Sharing the kinetic energy among the terms of the Cornell potential for charmonium

In the continuum in three dimensions, H = −0.625∇² + V(r), in GeV and GeV⁻¹, for two quarks of mass 1.6, with V(r) = −0.25/r + 0.2r. Bound the lowest level E for ℓ = 0, ℓ = 1 and ℓ = 3 by splitting H into two one-term problems. Errors, in brackets, are relative to the kinetic energy.

Bounds are rounded outwards (lower ones down, upper ones up), and the scaled levels ε are rounded down. Errors come from the printed numbers.

Give each term a share x of T = −0.625∇². The lowest level of a sum is at least the sum of the lowest levels, which by scaling are 0.1ε/x for −0.25/r and 0.625·0.32^(2/3) x^(1/3) ε for 0.2r. Each ε is the level for coefficients of unit size. It depends on λ, where the centrifugal term is (λ² − ¼)/r². For −1/r, ε = −1/(1 + 2λ)². Validated node counts bound ε from below in the other cases. The best shares make ⟨T⟩ equal in the pieces' own ground states. Next, λ²/r² can have its own shares y, so that a piece's kinetic part is proportional to x(−d²/dr² − 1/(4r²)) + yλ²/r², and its own λ is λ√(y/x). The best y make the pieces agree on ⟨1/r²⟩ too. Moments are uncertified, as is a piece's slack, which is its energy in the true state minus its lowest level. Errors are measured from the middle of the true level's interval.

For ℓ = 0, λ = 0.5, and the true level has 0.530893 < E < 0.530894, ⟨T⟩ ≈ 0.286 and ⟨1/r²⟩ ≈ 0.726. With ε = −0.25 and 2.3381, equal shares give −0.0500 + 0.5426, or E ≥ 0.492 (14%), and ⟨T⟩ ≈ 0.100 and 0.362. Shares 0.295 and 0.705 give −0.08475 + 0.60847, or E ≥ 0.5237 (2.5%), with ⟨T⟩ ≈ 0.287 and 0.288, and ⟨1/r²⟩ ≈ 0.919 and 0.664. With both kinds of share:
term | x | y | own λ | ε | level | ⟨1/r²⟩ | share of slack
−0.25/r | 0.19 | 0.435 | 0.75655 | −0.158337 | −0.08334 | 0.738 | 79%
0.2r | 0.81 | 0.565 | 0.41759 | 2.2445 | 0.61178 | 0.739 | 21%
This sums to E ≥ 0.5284 (0.87%), so y removes 65% of the error. The radial function exp(−½(r/b)²) has ⟨H⟩ ≈ 0.9375/b² − 0.282095/b + 0.225676b. At b = 1.82 that is 0.28303 − 0.15500 + 0.41073, so E ≤ 0.5388 (2.8%). The radial function exp(−½(r/b)^1.5) has ⟨H⟩ ≈ 0.528952/b² − 0.223245/b + 0.3009151b. At b = 1.36 that is 0.285982 − 0.164151 + 0.409245, so E ≤ 0.53108 (0.065%).

For ℓ = 1, λ = 1.5, and the true level has 0.8929602 < E < 0.8929603, ⟨T⟩ ≈ 0.359 and ⟨1/r²⟩ ≈ 0.164. With ε = −0.0625 and 3.36125, equal shares give −0.0125 + 0.7801, or E ≥ 0.767 (35%), and ⟨T⟩ ≈ 0.0250 and 0.520. Shares 0.132 and 0.868 give −0.04735 + 0.93753, or E ≥ 0.8901 (0.80%), with ⟨T⟩ ≈ 0.359 and 0.360, and ⟨1/r²⟩ ≈ 0.191 and 0.162. With both kinds of share:
term | x | y | own λ | ε | level | ⟨1/r²⟩
−0.25/r | 0.061 | 0.166 | 2.4745 | −0.0282569 | −0.046323 | 0.165
0.2r | 0.939 | 0.834 | 1.4136 | 3.27938 | 0.938989 | 0.165
This sums to E ≥ 0.89266 (0.084%), so y removes 90% of the error. The radial function r exp(−½(r/b)^1.7) has ⟨H⟩ ≈ 1.0721254/b² − 0.1589542/b + 0.3622465b. At b = 1.73 that is 0.3582229 − 0.0918810 + 0.6266864, so E ≤ 0.893029 (0.019%).

For ℓ = 3, λ = 3.5, and the true level has 1.4218620 < E < 1.4218621, ⟨T⟩ ≈ 0.511 and ⟨1/r²⟩ ≈ 0.0536. With ε = −0.015625 and 5.05092, equal shares give −0.0031 + 1.1722, or E ≥ 1.169 (49%), and ⟨T⟩ ≈ 0.00625 and 0.781. Shares 0.0553 and 0.9447 give −0.028255 + 1.449156, or E ≥ 1.42090 (0.19%), with ⟨T⟩ ≈ 0.511 and 0.511, and ⟨1/r²⟩ ≈ 0.0584 and 0.0535. With both kinds of share:
term | x | y | own λ | ε | level | ⟨1/r²⟩
−0.25/r | 0.021 | 0.0626 | 6.0429 | −0.00583982 | −0.0278087 | 0.0536
0.2r | 0.979 | 0.9374 | 3.4248 | 4.99287 | 1.4496322 | 0.0537
This sums to E ≥ 1.421823 (0.0076%), so y removes 96% of the error. The radial function r³ exp(−½(r/b)^1.7) has ⟨H⟩ ≈ 1.757714/b² − 0.103123/b + 0.52110484b. At b = 1.85 that is 0.5135760 − 0.0557422 + 0.9640440, so E ≤ 1.421878 (0.0031%).